Proving the ground-state spin of a square pyramid as a site energy varies

The five sites have one orbital each, and the eight bonds are 1–2–3–4–5, 1–4, 1–5, 2–5 and 3–5. The Hamiltonian is H = −t Σ hᵢⱼ + U Σ nᵢ↑nᵢ↓, where hᵢⱼ = Σσ (c†ᵢσ cⱼσ + h.c.) hops along a bond. Here t = 1 and U = 12, so energies are in units of t.

Let H(λ) be this Hamiltonian with the energy of site 5 lowered by λ. E(S) is the finite model's lowest energy with six electrons and total spin S. Which spin is lowest at each point of 3 ≤ λ ≤ 5?

Lower bounds are rounded down (after a tiny safety margin that can shift even round values), intervals where the spin is proved are rounded inwards, and those that contain a crossing outwards. Percentages come from the printed intervals.

Values on a grid prove nothing in between, but each E is a minimum of functions linear in λ, and so is concave. It therefore lies above the chord through any two lower bounds, between their points, and below the straight line ⟨H(λ)⟩ of any one trial state, whose slope is that state's occupation of the shifted sites, with a minus sign. The lower bounds below come from verified Cholesky factorizations (the numbers of multiplets are 50 for S = 0 and 45 for S = 1; 0.07 s in all), and the lines from the lowest state at each point, rounded upwards.

λ | E(0) ≥ | line above E(0) | E(1) ≥ | line above E(1) | other spins ≥
3 | 4.4442 | 9.4889 − 1.6815λ | 4.4012 | 9.3819 − 1.6602λ | 4.4384
3.5 | 3.5897 | 9.6624 − 1.735λ | 3.5563 | 9.5678 − 1.7175λ | 3.6139
3.8 | 3.0428 | 10.361 − 1.9258λ | 3.0365 | 9.677 − 1.7474λ | 3.1068
4 | 2.6571 | 10.3794 − 1.9305λ | 2.6852 | 9.7478 − 1.7656λ | 2.7639
5 | 0.7169 | 10.4607 − 1.9487λ | 0.8203 | 10.3562 − 1.9071λ | 0.9999

The lines above E(0) from λ = 4 and 5 meet at λ ≈ 4.46703, at a height of 1.7558. The nearest rival chord, under E(1), is at 1.8142 there and clears both ends too, so S = 0 on that whole interval. Between λ = 3.8 and 4, the chord under E(0) minus the line 9.677 − 1.7474λ above E(1) goes from 0.00592 to −0.0303, which gives S = 1 from 3.8 up to 3.8326. Between λ = 4 and 3.8, the chord under E(1) minus the line 10.3794 − 1.9305λ above E(0) goes from 0.0278 to −0.0070, which gives S = 0 from 4 down to 3.841. The points were chosen one at a time, each near the middle of a long stretch that was still open. Using every interval's chords and the lines from its two ends, they decide this much:

point added | proved | share of the range left open
3 and 5 | S = 1 on (3, 3.21); S = 0 on (4.35, 5) | 57%
4 | S = 1 on (3, 3.33); S = 0 on (3.88, 5) | 28%
3.5 | S = 1 on (3, 3.72); S = 0 on (3.86, 5) | 7.0%
3.8 | S = 1 on (3, 3.8326); S = 0 on (3.8382, 5) | 0.28%

The triplet and the singlet cross somewhere in 3.8326 ≤ λ ≤ 3.8382. At λ = 3.8 their lines' slopes are −1.7474 and −1.9258, so raising λ favours the singlet.